Combining N-representability conditions on a budget: the valence electrons of TiH at 3.60 Å

TiH, with its nuclei 3.60 Å apart along z. We keep 5 electrons in 7 localized ROHF/def2-SVP orbitals of the quartet, and freeze the other 18. Filled in the mean field: 1 = s(Ti). Half filled: 2 = s(H), 3 = dyz(Ti), 4 = dxz(Ti). Empty: 5 = dxy(Ti), 6 = dx²−y²(Ti), 7 = dz²(Ti).

H = Σ h_pq E_pq + ½ Σ (pq|rs)(E_pq E_rs − δ_qr E_ps), where E_pq = a_p†a_q + b_p†b_q, and a and b annihilate up and down electrons. Our bounds are for this finite model, defined by these rounded integrals, with h_pq = h_qp, (pq|rs) = (qp|rs) = (rs|pq) and all others zero. All energies are in millihartree.
h11 = −1205, h22 = −1084, h33 = −1775, h44 = −1775, h55 = −1743, h66 = −1743, h77 = −1749, h12 = −3, h17 = −1, h27 = −17
(11|11) = 237, (11|22) = 151, (11|33) = 302, (11|44) = 302, (11|55) = 301, (11|66) = 301, (11|77) = 300, (22|22) = 609, (22|33) = 151, (22|44) = 151, (22|55) = 148, (22|66) = 148, (22|77) = 154, (33|33) = 674, (33|44) = 622, (33|55) = 604, (33|66) = 604, (33|77) = 619, (44|44) = 674, (44|55) = 604, (44|66) = 604, (44|77) = 619, (55|55) = 635, (55|66) = 609, (55|77) = 579, (66|66) = 635, (66|77) = 579, (77|77) = 636
(12|12) = 9, (13|13) = 8, (14|14) = 8, (15|15) = 9, (16|16) = 9, (17|17) = 9, (27|27) = 1, (34|34) = 26, (35|35) = 25, (36|36) = 25, (37|37) = 18, (45|45) = 25, (46|46) = 25, (47|47) = 18, (56|56) = 13, (57|57) = 27, (67|67) = 27
(11|12) = −11, (11|17) = −1, (11|27) = 3, (22|12) = 57, (22|17) = 4, (22|27) = −14, (33|12) = −21, (33|16) = −4, (33|17) = −1, (33|26) = 1, (33|27) = 6, (33|67) = 13, (44|12) = −21, (44|16) = 4, (44|17) = −1, (44|26) = −1, (44|27) = 6, (44|67) = −13, (55|12) = −22, (55|17) = −7, (55|27) = 7, (66|12) = −22, (66|17) = −7, (66|27) = 7, (77|12) = −20, (77|17) = 2, (77|27) = 6
(12|17) = 1, (12|27) = −2, (13|23) = −1, (13|36) = −3, (13|37) = 2, (13|45) = 3, (14|24) = −1, (14|35) = 3, (14|46) = 3, (14|47) = 2, (15|25) = −2, (15|34) = 4, (15|57) = −5, (16|26) = −2, (16|67) = −5, (17|27) = −1, (25|34) = −1, (25|57) = 1, (26|67) = 1, (34|57) = −13, (35|46) = 11, (35|47) = 7, (36|37) = −7, (36|45) = −11, (37|45) = 7, (46|47) = 7

What is the best lower bound on the energy E of the lowest quartet that we can find, if the conditions that we add to P, Q and G may cost 4000 in all? The variational 2-RDM (two-electron reduced density matrix) lower bound, or bootstrap, is a semidefinite program. Its unknowns are the one- and two-body moments (expectation values), and it minimizes ⟨H⟩ under conditions that the true state meets. The moments that it finds, the minimizer, need not be those of any state. They can be taken real, and averaged over spin rotations and the changes of orbitals' signs that leave H unchanged. For an open shell, averaging over rotations makes the program smaller but the bound weaker. We start with the sum rules ⟨N⟩ = 5, ⟨E_pq N⟩ = 5⟨E_pq⟩ and ⟨S²⟩ = 15/4, and with ⟨O†O⟩ ≥ 0 for every O that removes two electrons (the P condition), adds two (Q) or moves one (G).

For orbital 1, say, α1 = a1†a1, β1 = b1†b1, α1′ = 1 − α1, n1 = E11, m1 = 2 − n1, q1 = n1 − 1, S1 is its spin, and z1, s1 and d1 project on zero, single and double occupation. A configuration lists the number of electrons in each orbital. The upper bound comes from a truncated configuration-interaction (CI) trial state, here CI in the configurations 2111000, 2100110 and 1100111, at −4432.206. Its main configurations, with their weights rounded down, are 2111000 87.7%, 2100110 12.2%, 1100111 0.09%. We build several such states with the help of full CI, which is affordable here, and pick one with a small error. Full CI also guides the search, by showing how much is left to gain. Numbers are computed in floating point unless they are called proved. Proved bounds are rounded outwards. Unproved energies and gains can be off by 1 in their last digit, as we round them so that they add up. Working uses the printed numbers, an expectation value given without working uses the unrounded moments, and a 0 may be a small number rounded.

P, Q and G give −4438.567, which leaves a gap of 6.361. We show a few of the moments, rounded, in units of 10⁻⁴. We mostly pick ones that differ a lot from the trial state's, or that a test below depends on.
moment | meaning | trial state | minimizer
m1 | holes in s(Ti) | 9 | 2430
n7 | electrons in dz²(Ti) | 9 | 2378
q2 | excess electrons in s(H) | 0 | 53
z1 | s(Ti) empty | 0 | 37
m1q2 | holes in s(Ti) times excess electrons in s(H) | 0 | 657
q2n7 | excess electrons in s(H) times electrons in dz²(Ti) | 0 | 597
E21 | an electron from s(Ti) to s(H) | 0 | 1121
Against the trial state, the minimizer changes the terms of H that move no electrons by +13.63. Among the others, it saves most on moving an electron from s(Ti) to s(H) (−9.39), then an electron from dx²−y²(Ti) to dz²(Ti) (−3.47).

Erdahl's T1 condition is ⟨O†O + OO†⟩ ≥ 0 for any sum O of products of three annihilators. The three-body terms cancel. T2 is like T1, but for products of a creator followed by two annihilators. The negative eigenvalues of the whole T1 matrix, over spin orbitals, add up to −3946 in those units, with most weight on products of the orbitals 156 (12%), 223 (10%), 224 (10%) and 122 (10%). Those of T2 add up to −20195, led by 3†15 (3%), 3†16 (3%), 4†15 (3%) and 4†16 (3%).

To find the numbered tests, we scan thousands of simple inequalities at the minimizer, and pick a few that it breaks, favouring short ones with a large estimated gain.

(1) X = m1 − 2 q2 takes integer values, so X² ≥ X.
⟨X⟩ = ⟨m1 − 2 q2⟩ = 2430 − 2(53) = 2324
⟨X²⟩ = ⟨4 + m1 + 2 z1 − 4 s2 − 4 m1q2⟩ = 40000 + 2430 + 2(37) − 4(9709) − 4(657) = 1040
⟨½X(X − 1)⟩ = ½(1040) − ½(2324) = −642, which is impossible. The trial state gives 0.

(2) X = α2 + β2 − α1′ takes integer values, so X(X − 1) ≥ 0.
⟨½X(X − 1)⟩ = ⟨α1′ − α1′α2 − α1′β2 + α2β2⟩ = 1215 − 1116 − 427 + 172 = −156, which is impossible. The trial state gives 0.

(3) This tests the amplitude for moving an electron from s(Ti) to s(H) with the T1 operators u = a1a2b2 and v = a1b1a2, writing (u,v) for ⟨u†v + vu†⟩.
(u,u) = ⟨α1α2β2 + α1′α2′β2′⟩ = ⟨α1′ − α1′α2 − α1′β2 + α2β2⟩ = 1215 − 1116 − 427 + 172 = −156, which is already impossible
(v,v) = ⟨α1β1α2 + α1′β1′α2′⟩ = ⟨α2 + α1′β1′ − α1′α2 − β1′α2⟩ = 5026 + 37 − 1116 − 427 = 3520
(u,v) = ⟨b2†b1α1′ − b2†b1α2⟩ = −30 − 273 = −303
For O = 18u + v, (O,O) = 324(−156) + 3520 + 36(−303) = −57932, which is impossible. The trial state gives 4995.

(4) X = n7 − q2 takes integer values, so X² ≥ X.
⟨X⟩ = ⟨n7 − q2⟩ = 2378 − 53 = 2325
⟨X²⟩ = ⟨1 + n7 − s2 + 2 d7 − 2 q2n7⟩ = 10000 + 2378 − 9709 + 2(13) − 2(597) = 1501
⟨½X(X − 1)⟩ = ½(1501) − ½(2325) = −412, which is impossible. The trial state gives 0.

Braces limit O to some orbitals. Three sets in braces give the orbitals for each of O's three factors. Doublet or quartet limits O to that spin. We can ask that a few orbitals have a positive reduced density matrix, with only the electron numbers and spins that the other orbitals can complete. Its higher moments are new unknowns, shared with any other condition on those orbitals.
A condition's cost is its number of Lagrange multipliers: one for an equation or inequality, and r(r + 1)/2 for each spin block with r rows, which makes 3724 for P, Q and G. Its least eigenvalue is that of its matrix at the current minimizer, in the moments' units, with a row for each distinct product of operators. Its gain is the rise in the bound when we add it and solve again. A density matrix has a row for each allowed state. Higher moments are chosen to make the least eigenvalue as large as possible, even where kept conditions share them.
These are the candidates, each tried on its own. Some come from the tests. The others are of types drawn at random, with any orbitals picked from many choices for a large estimated gain, at this minimizer or at the one with another candidate added.
condition | cost | least eigenvalue | gain
(a) (3) for every choice of orbitals | 42 | – | 2.280
(b) (4) for every choice of orbitals | 42 | – | 0.807
(c) density matrix of {1,2,6,7} | 437 | −18 | 4.602
(d) density matrix of {1,2,5,7} | 437 | −18 | 4.602
(e) T2 on {3,4,5,6}†{1}{3,4,5,6,7} | 1030 | −296 | 0.483
(f) doublet T2 on {4,6,7}†{1,2}{2,3,4,5} | 1035 | −256 | 0.379
(g) quartet T2 on {1,2,3,4,5} | 1275 | 245 | 0.000
(h) T1 on {1,2}{1,4,5,6}{2,3,5,6,7} | 2046 | −318 | 3.567

Do the gains add? We try some pairs.
conditions | cost | sum of their gains | gain together
(a) and (e) | 1072 | 2.763 | 2.602
(a) and (h) | 2088 | 5.847 | 3.567
(b) and (d) | 479 | 5.409 | 4.615
(b) and (f) | 1077 | 1.186 | 0.828
(b) and (g) | 1317 | 0.807 | 0.807
(c) and (d) | 874 | 9.204 | 4.962
(c) and (e) | 1467 | 5.085 | 4.697
(c) and (f) | 1472 | 4.981 | 4.613
(c) and (g) | 1712 | 4.602 | 4.602
(d) and (g) | 1712 | 4.602 | 4.602
(e) and (h) | 3076 | 4.050 | 3.704
(g) and (h) | 3321 | 3.567 | 3.567
Of these pairs, (c) and (d) overlap most, by 4.242. No pair gains much more than its parts.

These are all the combinations that fit the budget and leave no room for another candidate.
conditions | cost | sum of their gains | gain together
(a), (b), (c), (d), (e) and (f) | 3023 | 13.153 | 5.009
(a), (b), (c), (d), (e) and (g) | 3263 | 12.774 | 5.009
(a), (b), (c), (d), (f) and (g) | 3268 | 12.670 | 4.962
(a), (b), (c), (d) and (h) | 3004 | 15.858 | 5.018
(a), (b), (c), (e), (f) and (g) | 3861 | 8.551 | 4.747
(a), (b), (c), (e) and (h) | 3597 | 11.739 | 4.906
(a), (b), (c), (f) and (h) | 3602 | 11.635 | 4.855
(a), (b), (c), (g) and (h) | 3842 | 11.256 | 4.854
(a), (b), (d), (e), (f) and (g) | 3861 | 8.551 | 4.747
(a), (b), (d), (e) and (h) | 3597 | 11.739 | 4.904
(a), (b), (d), (f) and (h) | 3602 | 11.635 | 4.851
(a), (b), (d), (g) and (h) | 3842 | 11.256 | 4.851
(a), (c), (d), (e) and (h) | 3992 | 15.534 | 5.041
(a), (c), (d), (f) and (h) | 3997 | 15.430 | 5.018
(b), (c), (d), (e) and (h) | 3992 | 14.061 | 5.041
(b), (c), (d), (f) and (h) | 3997 | 13.957 | 5.018
We keep (a), (c), (d), (e) and (h). Adding up the separate gains would have chosen (a), (b), (c), (d) and (h), and lost 0.023.

The gap is now 1.320. What is still wrong with the minimizer?
moment | meaning | trial state | minimizer
m1 | holes in s(Ti) | 9 | 203
n7 | electrons in dz²(Ti) | 9 | 281
S1·S6 | spin correlation of s(Ti) and dx²−y²(Ti) | 2 | 27
E21 | an electron from s(Ti) to s(H) | 0 | 100
E71 | an electron from s(Ti) to dz²(Ti) | 93 | 269
Against the trial state, the minimizer changes the terms of H that move no electrons by +2.23. Among the others, it saves most on moving an electron from s(Ti) to dz²(Ti) (−0.85), then an electron from dx²−y²(Ti) to dz²(Ti) (−0.61), then a pair from s(Ti) to dx²−y²(Ti) (−0.42).

The negative eigenvalues of T1 add up to −78, led by 123 (76%), 156 (8%), 223 (7%) and 122 (5%). Those of T2 add up to −725, led by 2†13 (6%), 3†27 (6%), 7†23 (6%) and 4†15 (4%).

(5) While dx²−y²(Ti) holds one electron, the other orbitals have spin 1 or 2, to make 3/2 in all. Then S6·S = ½(S² + S6² − (S − S6)²) is 5/4 or −¾. So S6·S ≤ (5/4) s6.
⟨S6·S⟩ = ⟨¾ s6 + S1·S6 + S2·S6 + S3·S6 + S4·S6 + S5·S6 + S6·S7⟩ = ¾(1307) + 27 + 300 + 19 + 14 + 290 + 20 ≈ 1650
⟨(5/4) s6 − S6·S⟩ = (5/4)(1307) − 1650 = −16.25, which is impossible. The trial state gives 2.2.

(6) This tests the amplitude for moving an electron from s(Ti) to s(H) with the T1 operators u = a2b2a3, v = a1a2b3 and w = a1b2a3.
(u,u) = ⟨α2β2α3 + α2′β2′α3′⟩ = ⟨1 − α2 − β2 − α3 + α2β2 + α2α3 + β2α3⟩ = 10000 − 5004 − 5004 − 4319 + 12 + 2877 + 1440 = 2
(v,v) = ⟨α1α2β3 + α1′α2′β3′⟩ = ⟨α1′ − α1′α2 − α1′β3 + α2β3⟩ = 101 − 64 − 9 + 1440 = 1468
(w,w) = ⟨α1β2α3 + α1′β2′α3′⟩ = ⟨α1′ − α1′β2 − α1′α3 + β2α3⟩ = 101 − 49 − 28 + 1440 = 1464
(u,v) = ⟨a3†b2†b3a1⟩ = 17
(u,w) = ⟨−a2†a1 + a2†a1β2 + a2†a1α3⟩ = −50 + 39 + 2 = −9
(v,w) = ⟨−a2†b3†b2a3⟩ = 1437
For O = 4u − v + w, (O,O) = 16(2) + 1468 + 1464 − 8(17) + 8(−9) − 2(1437) = −118, which is impossible. The trial state gives 4.7.

T2′ extends T2 by letting each of its two squares add its own single annihilators, on any of the same orbitals, to O.
Leaving out each addition in turn would lose 0.000, 0.141, 0.135, 0.023 and 0.032. So (3) for every choice of orbitals could now be dropped. For comparison, P, Q and G would leave 2.583 with all of T1 at a cost of 6958, or 1.780 with all of T2′ at a cost of 74781.

For the member of the multiplet with Sz = S, which S₊ annihilates, instead of the average over rotations, P, Q and G alone would cost 10675 and leave an energy gap of 0.947.

For the conditions that we kept, the Lagrange multipliers write H as a constant plus terms with nonnegative expectation values (a sum-of-squares certificate, too long to print). Rounding them and the trial state, checking in exact arithmetic and rounding the result outwards proves −4433.527 ≤ E ≤ −4432.206.
Evaluating the certificate in the trial state shows where the remaining gap is, rounded so as to add up: 0.310 in P, 0.315 in Q, 0.175 in G, 0.245 in the density matrix of {1,2,6,7}, 0.238 in the density matrix of {1,2,5,7}, 0.005 in T2 on {3,4,5,6}†{1}{3,4,5,6,7} and 0.032 in T1 on {1,2}{1,4,5,6}{2,3,5,6,7}. The other condition has under 0.001. Full CI gives −4432.817, so 0.611 of the gap is the trial state's own error.